Sn–D stretches of dichlorostannane, deuterated, with 2 quanta

In dichlorostannane (SMILES [Cl][SnH2][Cl]), take 2 Sn–D bonds that share their Sn atom (with D in place of H), and no other motion. With Δrᵢ a bond's extension and Morse parameters a = 1.33 Å⁻¹, let xᵢ = aᵢΔrᵢ ∈ ℝ, pᵢ = −i∂/∂xᵢ and yᵢ = 1 − exp(−xᵢ). Masses, angles and B3LYP/def2-SVP force constants, rounded, give in cm⁻¹

H = 15.1(p₁² + p₂²) − 0.24p₁p₂ + 31600(y₁² + y₂²) − 480y₁y₂.

With eigenvalues E₀ ≤ E₁ ≤ … counted by multiplicity, enclose the cluster E₃ to E₅, in which the bonds share 2 quanta. All claims are about this model, not about experiment.

Bounds, including derived ones and the highest Ritz value, are rounded outwards (lower ones down, upper ones up), and the fraction paid for each cross term is rounded up. Percentages come from the printed numbers.

Uncoupled, the Morse levels are 1381.535(v + ½) − 15.1(v + ½)². In products of those states the cluster's diagonal energies are 4046.2 for |20⟩, |02⟩; 4076.1 for |11⟩. Moving one quantum gives elements such as ⟨20|H|11⟩ = −14.4; for harmonic bonds 1 and 2 with a single quantum it would be −0.12·45.75 − 240/45.75 = −10.7, where 45.75 is √(31600/15.1). The eigenvalues of this block are the usual local-mode estimate, and are not bounds.

To count levels, pay for each cross term out of its two squares (2|ab| ≤ a² + b²). That leaves 0.992 of the pᵢ² terms and 0.992 of the yᵢ² terms, so H is at least a sum of Morse oscillators with levels 1370.483(v + ½) − 14.9792(v + ½)². It gives E₃ ≥ 4014, which is 21.6 too low. But it has just 6 states with at most 2 quanta, and the lowest of the others, |03⟩, proves E₆ ≥ 5294.6.

That is 1208 above the highest Ritz value in those 6 products, 4086.44, so Temple's inequality, with that Ritz vector's variance, gives E₅ ≥ 4086.42. For the other levels it would divide by spacings inside the cluster. Lehmann's method needs only the outer gap: if (H − λ)(H − 5294.6) is negative on a j-dimensional space, then E_(6−j) > λ. The table gives the distance between Lehmann's and Ritz's bounds before rounding (but with their floating-point margins), for three levels and for the widest in the cluster, which is also given relative to the cluster's spread of 50.8.

quanta in the basis | functions | E₀ | E₃ | E₅ | widest | widest/spread | time
≤ 2 | 6 | 7.5×10⁻⁷ | 0.0041 | 0.018 | 0.020 | 0.039% | 20 ms
≤ 4 | 15 | 1.0×10⁻⁸ | 2.8×10⁻⁵ | 4.2×10⁻⁵ | 4.2×10⁻⁵ | 8.3×10⁻⁵% | 30 ms
≤ 6 | 28 | 1.2×10⁻⁸ | 1.1×10⁻⁷ | 2.2×10⁻⁷ | 2.2×10⁻⁷ | 4.3×10⁻⁷% | 20 ms
≤ 8 | 45 | 1.6×10⁻⁸ | 8.0×10⁻⁹ | 9.5×10⁻⁹ | 9.5×10⁻⁹ | 1.9×10⁻⁸% | 30 ms

The best enclosures are 1373.92757 ≤ E₀ ≤ 1373.92758 and the following. The last column is the Ritz state's weight on products with all quanta in one bond, uncertified.

level | enclosure | block's eigenvalue | which is | weight
E₃ | [4035.64467, 4035.64468] | 4035.64820 | too high | 0.80
E₄ | [4046.38217, 4046.38218] | 4046.3962 | too high | 1.00
E₅ | [4086.42233, 4086.42234] | 4086.4345 | too high | 0.20

The same calculation encloses the lower clusters. The lowest 2 levels of a cluster span [20.767, 20.768] with 1 quantum and [10.737, 10.738] with 2. So for these Sn–D bonds the span provably shrinks from 1 to 2 quanta.

Gaps and ratios use the printed bounds unless stated. Intermediate decimals and uncertified values are each rounded from full precision.